A dilute three-dimensional Bose gas with four repulsive steps

Spinless bosons fill space, with ħ = mass = 1 and a pair potential v(r) that is 25 up to r = 0.3, 9 up to r = 0.4, 4 up to r = 0.6, 0.25 up to r = 1 and 0 beyond. We bound the ground-state energy per particle, e, in the thermodynamic limit, at the densities n = 0.00002, n = 5×10⁻⁸, n = 2×10⁻⁹ and n = 5×10⁻¹⁶.

Bounds on e are rounded outwards (lower ones down, upper ones up), and the gaps between them come from the printed numbers. Each k² is rounded down.

Solve ∇²f = vf outwards, with sinh(κr)/r and cosh(κr)/r, κ = √v: κ = 5 gives f′/f = 2.191 at r = 0.3, κ = 3 gives f′/f = 1.664 at r = 0.4, κ = 2 gives f′/f = 1.083 at r = 0.6 and κ = 0.5 gives f′/f = 0.3657 at r = 1. Matching 1 − a/r gives the scattering length a = 0.3657/1.3657 = 0.2678. Energies marked * are in units of the dilute limit, 2πna. The mean field would give e* ≤ 2.256.

Dyson's lemma. If −∇²f + vf = k²f has f > 0 and f′ ≥ 0 up to R, then integrating along rays in the other particles' Voronoi cells gives H ≥ k²X/2, where X counts the particles with a neighbour within R. The others form a packing, so their share is at most √2/(nR³) (Hales), and e ≥ k²(1 − share)/2.

From above, take such an f with f′(b) just above 0, scaled to 1 from b on. Its product over pairs has e = (n/2)∫g(v − ½∇²ln f) (Jackson–Feenberg). The bracket is nonnegative, and as f ≤ 1 the pair distribution obeys g ≤ f²/(1 − h)², with h = n∫(1 − f²). So e ≤ e₂/(1 − h)², where e₂ = (n/2)∫(f′² + vf²).

Quantity | n = 0.00002 | n = 5×10⁻⁸ | n = 2×10⁻⁹ | n = 5×10⁻¹⁶
na³ | 3.84×10⁻⁷ | 9.60×10⁻¹⁰ | 3.84×10⁻¹¹ | 9.60×10⁻¹⁸
R | 51 | 370 | 1100 | 190000
k² | 0.00000611 | 1.58×10⁻⁸ | 6.03×10⁻¹⁰ | 1.17×10⁻¹⁶
packed share | 0.533 | 0.5584 | 0.5313 | 0.412
e* ≥ | 0.0423 | 0.0414 | 0.0419 | 0.0408
b | 20 | 150 | 400 | 60000
h | 0.00545 | 0.000760 | 0.000216 | 1.21×10⁻⁶
e₂* | 1.01624 | 1.0021 | 1.0008 | 1.0000
e* ≤ | 1.0275 | 1.0037 | 1.0013 | 1.0001

Cells (Lieb–Yngvason). In Neumann cells of side ℓ, keep a share η of the kinetic energy, with gap Δ = ηπ²/(2ℓ²), and turn the rest into UX, with U = (1 − η)k²/2. In the constant state |0⟩ of p particles, let q be the chance that a pair is within R, and q₀ ≤ 1 its value without walls. Then ⟨X⟩ ≥ x = p(q/q₀)(1 − (1 − q₀)^(p−1)), and counting pairs gives ⟨X²⟩/⟨X⟩ ≤ w = min(p, p(p − 1)q[2 + (p − 2)(4q₀ + (p − 3)q)]/x). Since X ≥ X|0⟩⟨0|X/⟨X⟩, the cell's energy Eₚ is at least the smaller root of E² − (Δ + Uw)E + ΔUx, and E₁ = 0. If Eₚ ≥ μp − c up to a p at which Eₚ ≥ μp, superadditivity extends that to all p, and e ≥ μ − c/(nℓ³). The tables show a few p, and their x, w and Eₚ* use unrounded inputs.

n = 0.00002: ℓ = 53, R = 17, k² = 0.000168 and η = 0.27 give Δ* = 14.1, U* = 1.82 and q = 0.09360. Take μ* = 0.4606.
p | 2 | 3 | 7 | 11
x | 0.1872 | 0.5228 | 2.799 | 5.766
w | 2.000 | 2.742 | 7.000 | 11.00
Eₚ* | 0.2753 | 0.7313 | 3.016 | 5.100
Eₚ* − μ*p | −0.6459 | −0.6505 | −0.2082 | 0.0334
The worst of all p ≤ 11 is p = 3, so e* ≥ 0.4606 − 0.6505/2.97754, which certifies 0.242.

n = 5×10⁻⁸: ℓ = 490, R = 95, k² = 9.41×10⁻⁷ and η = 0.2 give Δ* = 48.9, U* = 4.47 and q = 0.02430. Take μ* = 0.8000.
p | 2 | 3 | 6 | 11 | 16
x | 0.04859 | 0.1436 | 0.6858 | 2.334 | 4.736
w | 2.000 | 2.155 | 2.955 | 5.552 | 10.01
Eₚ* | 0.1843 | 0.5414 | 2.517 | 7.734 | 12.81
Eₚ* − μ*p | −1.4157 | −1.8586 | −2.283 | −1.066 | 0.01
The worst of all p ≤ 16 is p = 6, so e* ≥ 0.8000 − 2.283/5.88245, which certifies 0.411.

n = 2×10⁻⁹: ℓ = 1700, R = 260, k² = 4.57×10⁻⁸ and η = 0.16 give Δ* = 81.2, U* = 5.70 and q = 0.01254. Take μ* = 0.9628.
p | 2 | 4 | 9 | 18 | 27
x | 0.02508 | 0.1482 | 0.8568 | 3.410 | 7.335
w | 2.000 | 2.177 | 3.104 | 6.716 | 13.23
Eₚ* | 0.1256 | 0.7391 | 4.190 | 15.13 | 26.00
Eₚ* − μ*p | −1.8 | −3.1121 | −4.4752 | −2.2004 | 0.0044
The worst of all p ≤ 27 is p = 9, so e* ≥ 0.9628 − 4.4752/9.826, which certifies 0.507.

n = 5×10⁻¹⁶: ℓ = 500000, R = 27000, k² = 4.08×10⁻¹⁴ and η = 0.046 give Δ* = 1080, U* = 23.1 and q = 0.0006202. Take μ* = 1.628.
p | 2 | 31 | 62 | 154 | 246
x | 0.001240 | 0.5713 | 2.300 | 13.91 | 34.53
w | 2.000 | 2.605 | 4.441 | 17.48 | 42.68
Eₚ* | 0.02752 | 12.66 | 50.76 | 291.1 | 579.9
Eₚ* − μ*p | −3.22848 | −37.808 | −50.176 | 40.388 | 179.412
The worst of all p ≤ 246 is p = 62, so e* ≥ 1.628 − 50.176/62.5, which certifies 0.825.

Result | n = 0.00002 | n = 5×10⁻⁸ | n = 2×10⁻⁹ | n = 5×10⁻¹⁶
e* ≥, cells reoptimized for Temple's Ux(Δ − Uw)/(Δ − Ux) | 0.211 | 0.386 | 0.487 | 0.823
best gap/upper bound | 76% | 59% | 49% | 18%